Casimir bounds for Mn₉ as a strip of 7 edge-sharing triangles

All 9 sites are Mn³⁺ (s = 2). H = Σ J Sᵢ·Sⱼ over 15 bonds (model values, cm⁻¹):
J = 20 on 1–3, 2–3, 4–5, 5–6, 7–8, 7–9
J = 12 on 2–4, 3–5, 4–6, 5–7, 6–8
J = 6 on 1–2, 3–4, 6–7, 8–9
Bound E₀, the lowest of its 1,953,125 energies, by splitting H into solvable pieces.

Bounds are rounded outwards (lower ones down, upper ones up). Gaps, the slack and its shares come from the printed numbers.

If H is a sum of pieces, E₀ is at least the sum of their lowest eigenvalues. S(A) sums the spins on the sites A, so S(A)² = Σ s(s+1) + 2Σ Sᵢ·Sⱼ. Two such spins of sizes a and b, coupled to c (written a ⊗ b → c), have S(A)·S(B) = [c(c+1) − a(a+1) − b(b+1)]/2. Images are under (1 9)(2 8)(3 7)(4 6).

Minimizing each bond, E₀ ≥ −4×6×2×(2 + 1) − 6×20×2×(2 + 1) − 5×12×2×(2 + 1) = −1224. That would need S₃·S(1,2,4,5) = −4×6 = −24, below its minimum −18.

A star is a site with some of its neighbours. A linear program shares the couplings among stars:
  6 S₄·S(2,3,5,6) ≥ −6×2×(8 + 1) = −108; likewise S₆·S(4,5,7,8)
  11 S₅·S(3,4,6,7) ≥ −11×2×(8 + 1) = −198
  3 S₂·S(1,3,4) ≥ −3×2×(6 + 1) = −42; likewise S₈·S(6,7,9)
  S₃·S(1,2,5) ≥ −2×(6 + 1) = −14; likewise S₇·S(5,8,9)
  3 S₁·S(2,3) ≥ −3×2×(4 + 1) = −30; likewise S₉·S(7,8)
  16 S₃·S(1,2) ≥ −16×2×(4 + 1) = −160; likewise S₇·S(8,9)
  3 S₄·S(2,5) ≥ −3×2×(4 + 1) = −30; likewise S₆·S(5,8)
Pairs in several pieces get their full J: 2×3 = 6 on 1–2; 16 + 3 + 1 = 20 on 1–3, 2–3; 6 + 2×3 = 12 on 2–4; 11 + 1 = 12 on 3–5; 11 + 6 + 3 = 20 on 4–5; 2×6 = 12 on 4–6 (and pairs equivalent by symmetry). So E₀ ≥ −2×108 − 198 − 2×42 − 2×14 − 2×30 − 2×160 − 2×30 = −966. No weights do better: ⟨Sᵢ·Sⱼ⟩ = −4.5 on 1–2, 2–3, 7–8, 8–9; −5.5 on 1–3, 7–9; −5 on 2–4, 4–5, 5–6, 6–8; −4 on 3–4, 3–5, 4–6, 5–7, 6–7 obeys all such inequalities at this energy. But it makes S(1,2,3)² = 18 + 2×(−2×4.5 − 5.5) = −11, below its minimum 0.

Adding triangles:
  8 S₃·S(1,2,5) ≥ −8×2×(6 + 1) = −112; likewise S₇·S(5,8,9)
  3 S(1,2,3)² ≥ 0; likewise S(7,8,9)²
  3 S(2,3,4)² ≥ 0; likewise S(6,7,8)²
  4 S₃·S(1,5) ≥ −4×2×(4 + 1) = −40; likewise S₇·S(5,9)
  6 S₄·S(2,5) ≥ −6×2×(4 + 1) = −60; likewise S₆·S(5,8)
  6 S(4,5,6)² ≥ 0
  2 S₅·S(4,6) ≥ −2×2×(4 + 1) = −20
  2 S₁·S₃ ≥ −2×2×(2 + 1) = −12; likewise S₇·S₉
Pairs in several pieces get their full J: 8 + 6 + 4 + 2 = 20 on 1–3; 8 + 2×6 = 20 on 2–3; 2×6 = 12 on 2–4; 8 + 4 = 12 on 3–5; 12 + 6 + 2 = 20 on 4–5 (and pairs equivalent by symmetry). Subtract the squares' s(s+1) terms, 54×6 = 324. So E₀ ≥ −2×112 − 2×40 − 2×60 − 20 − 2×12 − 324 = −792. Bicliques such as S(1,4)·S(2,3) gain nothing.

S(A)², S(B)² and S(A)·S(B) commute, so mixed pieces are solvable too, bonded or not:
  −2.5 S(1,8)·S(2,4,5) + 2.45 S(2,4,5)² is least at 4 ⊗ 2 → 6: −2.5×8 + 2.45×6 = −5.3 [2 images]
  6 S₃·S(1,2,4,5) + 1.25 S(1,2,4,5)² is least at 2 ⊗ 4 → 2: 6×(−10) + 1.25×20 = −35 [2 images]
  6 S₃·S(1,2,5) + S(1,2,5)² is least at 2 ⊗ 6 → 4: 6×(−14) + 42 = −42 [2 images]
  4.6 S₄·S(2,5,6) + 1.25 S(2,5,6)² is least at 2 ⊗ 3 → 1: 4.6×(−8) + 1.25×12 = −21.8 [2 images]
  8 S₃·S(1,2) + 2 S(1,2)² is least at 2 ⊗ 4 → 2: 8×(−10) + 2×20 = −40 [2 images]
  −9.4 S₅·S(2,8) + 2.5 S(2,8)² is least at 2 ⊗ 3 → 5: −9.4×6 + 2.5×12 = −26.4
  5.5 S₅·S(4,6) + 1.4 S(4,6)² is least at 2 ⊗ 3 → 1: 5.5×(−8) + 1.4×12 = −27.2
  −2 S₁·S₅ ≥ −2×2×2 = −8; likewise S₅·S₉
Pairs in several pieces get their full J: 4 + 2.5 + 2 − 2.5 = 6 on 1–2; 8 + 2×6 = 20 on 1–3, 2–3; 2.5 − 2.5 = 0 on 1–4, 2–6; 2.5 + 2 − 2 − 2.5 = 0 on 1–5; 4.9 + 4.6 + 2.5 = 12 on 2–4; 4.9 + 2×2.5 + 2 − 2.5 − 9.4 = 0 on 2–5; 5 − 2×2.5 = 0 on 2–8; 2×6 = 12 on 3–5; 5.5 + 4.9 + 4.6 + 2×2.5 = 20 on 4–5; 2×4.6 + 2.8 = 12 on 4–6 (and pairs equivalent by symmetry). Subtract the squares' s(s+1) terms, 54×6 = 324. So E₀ ≥ −2×5.3 − 2×35 − 2×42 − 2×21.8 − 2×40 − 26.4 − 27.2 − 2×8 − 324 = −681.8.

Any state's mean energy bounds E₀ from above. A collinear state with 3, 4, 6, 7 down frustrates 1–2, 3–4, 4–6, 6–7, 8–9 and gives −6×80 − 4×48 + 4×24 + 48 = −528. In a coupled state Sᵢ acts as gᵢS(A) (projection theorem), with g = 1 at first. Joining A to B adds the energy K times the product S(A)·S(B), where K = Σ J gᵢgⱼ over the bonds between them:
  Align S(5,9) to 4: g = 1/2.
  Align S(6,7) to 4: g = 1/2, inner bonds 6×4 = 24.
  S(6,7) with S₈, 4 ⊗ 2 → 2: product (6 − 20 − 6)/2 = −10, K = 12×(1/2) + 20×(1/2) = 16, energy −160; g scales by (20 − 10)/6 = 5/3 and −2/3.
  S(5,9) with S(6,7,8), 4 ⊗ 2 → 2: product (6 − 20 − 6)/2 = −10, K = 2×20×(1/2)×(5/6) + 12×(1/2)×(5/6) + 6×(−2/3)×(1/2) = 59/3, energy −590/3; g scales by (20 − 10)/6 = 5/3 and −2/3.
  S₂ with S(5…9), 2 ⊗ 2 → 4: product (20 − 6 − 6)/2 = 4, K = 0, energy 0; g scales by 1/2 and 1/2.
  S(2,5…9) with S₄, 4 ⊗ 2 → 2: product (6 − 20 − 6)/2 = −10, K = 12×(1/2) + 20×(5/12) + 12×(−5/18) = 11, energy −110; g scales by (20 − 10)/6 = 5/3 and −2/3.
  S₁ with S(2,4…9), 2 ⊗ 2 → 4: product (20 − 6 − 6)/2 = 4, K = 6×(5/6) = 5, energy 20; g scales by 1/2 and 1/2.
  S(1,2,4…9) with S₃, 4 ⊗ 2 → 2: product (6 − 20 − 6)/2 = −10, K = 20×(1/2) + 20×(5/12) + 6×(−1/3) + 12×(25/72) = 20.5, energy −205.
So E₀ ≤ 24 − 160 − 590/3 − 110 + 20 − 205 = −1883/3, with S = 2.

method | certified E₀ | relative gap to −649.53
15 bonds | ≥ −1224.00 | 88%
+ 65 stars | ≥ −966.00 | 49%
+ 7 triangles | ≥ −792.00 | 22%
+ 6 bicliques | ≥ −792.00 | 22%
14 pieces as above | ≥ −681.80 | 5.0%
best mixed pieces found (0.4 s) | ≥ −677.91 | 4.4%
SDP, ⟨O†O⟩ ≥ 0 for O linear in the spins (20 moments, <0.1 s) | ≥ −795.99 | 23%
SDP, O quadratic (366 moments, 0.2 s) | ≥ −654.19 | 0.72%
collinear | ≤ −528.00 | 19%
coupled | ≤ −627.66 | 3.4%
matrix-product state (80 multiplets kept, S = 2, 1 s) | ≤ −649.53 | 0

Uncertified ⟨Sᵢ·Sⱼ⟩, averaged over images, in the matrix-product state (coupled state in brackets): 3.39 (3.33) on 1–2, −5.03 (−4.58) on 1–3, −4.40 (−4.58) on 2–3, −5.12 (−5.00) on 2–4, 3.50 (3.67) on 3–4, −3.69 (−3.82) on 3–5, −4.41 (−4.17) on 4–5, 2.75 (2.78) on 4–6. The last split's slack, −649.53 + 681.8 = 32.27, divides among its pieces by how far their means in that state (from unrounded correlations) exceed their minima:
piece | mean | minimum | share with images
4.6 S₄·S(2,5,6) + 1.25 S(2,5,6)² | −17.2 | −21.8 | 29%
−2.5 S(1,8)·S(2,4,5) + 2.45 S(2,4,5)² | −3.1 | −5.3 | 14%
8 S₃·S(1,2) + 2 S(1,2)² | −37.85 | −40 | 13%
6 S₃·S(1,2,5) + S(1,2,5)² | −40.1 | −42 | 12%
5.5 S₅·S(4,6) + 1.4 S(4,6)² | −24.1 | −27.2 | 10%
6 S₃·S(1,2,4,5) + 1.25 S(1,2,4,5)² | −33.57 | −35 | 9%
−2 S₁·S₅ | −6.8 | −8 | 7%
−9.4 S₅·S(2,8) + 2.5 S(2,8)² | −24.3 | −26.4 | 7%
Rounding makes the shares total 101%.